Ten quantum particles joined as a tree with three leaves: bounds from springs

Ten distinguishable particles of mass 1, except that number 7 has mass 10, move in the three-dimensional continuum at zero total momentum. They are bonded along 1–2, 1–3, 2–6, 2–9, 3–4, 4–5, 6–7, 7–8, 9–10, and H = Σpᵢ²/2mᵢ + Σ_bonds v(r), with ħ = 1. Bound the ground-state energy E for v = −1/r and v = r.

Bounds are rounded outwards (lower ones down, upper ones up), and the constants in their formulas in the safe direction. Percentages come from the printed numbers.

If the kinetic energy is at least Σap², with each p conjugate to its bond, then E is at least the sum of the lowest levels e(a) of ap² + v. The naive split divides each particle's 1/2m equally among its bonds. Any springs kr²/2 on the bonds give a split that wastes nothing: if their ground state has ⟨r²⟩ = (3/2)D on a bond, then a = kD²/2 and p = Σₗ⟨rₗ·r⟩pₗ/⟨r²⟩ (optimized Hall–Post). In the tables D, a and e are rounded down in turn, and sums count each bond of a row. For k = 1 the normal modes' z = ω² solve 10z⁹ − 162z⁸ + 1080z⁷ − 3851z⁶ + 7986z⁵ − 9795z⁴ + 6892z³ − 2542z² + 402z − 19 = 0, and are 0.0796, 0.231, 0.778, 1.10, 1.43, 2.25, 2.49, 3.43, 4.42, so Σω = ΣD ≈ 10.92.
bonds | naive a | D | a
1–2 | 1/4 + 1/6 = 5/12 | 1.231077 | 0.757775
1–3 | 1/4 + 1/4 = 1/2 | 1.274979 | 0.812785
2–6 | 1/6 + 1/4 = 5/12 | 1.203219 | 0.723867
2–9 | 1/6 + 1/4 = 5/12 | 1.249110 | 0.780137
3–4 | 1/4 + 1/4 = 1/2 | 1.291654 | 0.834185
4–5 | 1/4 + 1/2 = 3/4 | 1.357780 | 0.921783
6–7 | 1/4 + 1/40 = 11/40 | 0.909353 | 0.413461
7–8 | 1/40 + 1/2 = 21/40 | 1.047253 | 0.548369
9–10 | 1/4 + 1/2 = 3/4 | 1.354082 | 0.916769

For v = −1/r, scaling gives e(a) = −0.25/a. The best springs obey k ∝ 1/D^(3/2), solved by iteration (0.1 s) and rounded.
bond | naive e | e at k = 1 | tuned k | D | a | e
1–2 | −0.6000 | −0.3300 | 0.26 | 2.4054 | 0.7521 | −0.3325
1–3 | −0.5000 | −0.3076 | 0.21 | 2.7631 | 0.8016 | −0.3119
2–6 | −0.6000 | −0.3454 | 0.36 | 1.9290 | 0.6697 | −0.3734
2–9 | −0.6000 | −0.3205 | 0.24 | 2.5398 | 0.7740 | −0.3230
3–4 | −0.5000 | −0.2997 | 0.19 | 2.9684 | 0.8370 | −0.2987
4–5 | −0.3334 | −0.2713 | 0.14 | 3.5978 | 0.9060 | −0.2760
6–7 | −0.9091 | −0.6047 | 1 | 0.9766 | 0.4768 | −0.5244
7–8 | −0.4762 | −0.4559 | 0.66 | 1.2888 | 0.5481 | −0.4562
9–10 | −0.3334 | −0.2727 | 0.15 | 3.4422 | 0.8886 | −0.2814
Summing over bonds gives E ≥ −4.8521 (naive), −3.2078 (k = 1) and −3.1775 (tuned k). Parabolas α + 0.101 kr²/2 that touch v lie above it, so envelope theory gives Σα + (3/2)Σω ≤ −4.2343 + 8.8817 × √0.101, and E ≤ −1.4116. A Gaussian with variances sD has ⟨H⟩ ≤ 2.2205/s − 4.8935/√s, so E ≤ −2.6960 at s = 0.824. Write it as exp(−ρ²/4s). Any function of this hyperradius ρ sees at most −0.32897∇² − 24.713/ρ in 27 dimensions, the operator that reproduces those terms, so E ≤ −2.7462. On a tree, a product of two-body ground states has no cross terms, so E ≤ 7 e(1) + 2 e(11/20) ≤ −2.6590.
Thus −3.1775 ≤ E ≤ −2.7462. Relative to the best upper bound, the three splits fall short by 77%, 17% and 16%, and the envelope misses by 49%. Tuning the springs closes 7% of the gap left at k = 1.

For v = r, scaling gives e(a) ≥ 2.3381 a^(1/3). The best springs obey k ∝ 1/√D, solved by iteration (0.1 s) and rounded.
bond | naive e | e at k = 1 | tuned k | D | a | e
1–2 | 1.746 | 2.13162 | 0.83 | 1.351609 | 0.758141 | 2.13196
1–3 | 1.855 | 2.18200 | 0.81 | 1.415711 | 0.811716 | 2.18104
2–6 | 1.746 | 2.09933 | 0.84 | 1.301647 | 0.711599 | 2.08741
2–9 | 1.746 | 2.15238 | 0.82 | 1.379326 | 0.780041 | 2.15229
3–4 | 1.855 | 2.20098 | 0.8 | 1.444517 | 0.834651 | 2.20139
4–5 | 2.124 | 2.27547 | 0.77 | 1.545797 | 0.919953 | 2.27397
6–7 | 1.520 | 1.74183 | 1 | 0.922584 | 0.425580 | 1.75869
7–8 | 1.886 | 1.91375 | 0.92 | 1.091786 | 0.548318 | 1.91370
9–10 | 2.124 | 2.27134 | 0.78 | 1.530943 | 0.914076 | 2.26911
Summing over bonds gives E ≥ 16.602 (naive), 18.96870 (k = 1) and 18.96956 (tuned k). Parabolas α + 0.804 kr²/2 that touch v lie above it, so envelope theory gives Σα + (3/2)Σω ≤ 6.696 + 14.941 × √0.804, and E ≤ 20.094. A Gaussian with variances sD has ⟨H⟩ ≤ 3.73502/s + 16.5253 √s, so E ≤ 19.024 at s = 0.589. Functions of its hyperradius see at most −0.553337∇² + 3.20988 ρ in 27 dimensions, so E ≤ 19.016. On a tree, a product of two-body ground states has no cross terms, so E ≤ 7 e(1) + 2 e(11/20) ≤ 20.199, as e(1) ≤ 2.33811.
Thus 18.96956 ≤ E ≤ 19.016. Relative to the best upper bound, the three splits fall short by 13%, 0.25% and 0.24%, and the envelope misses by 5.7%. Tuning the springs closes 2% of the gap left at k = 1.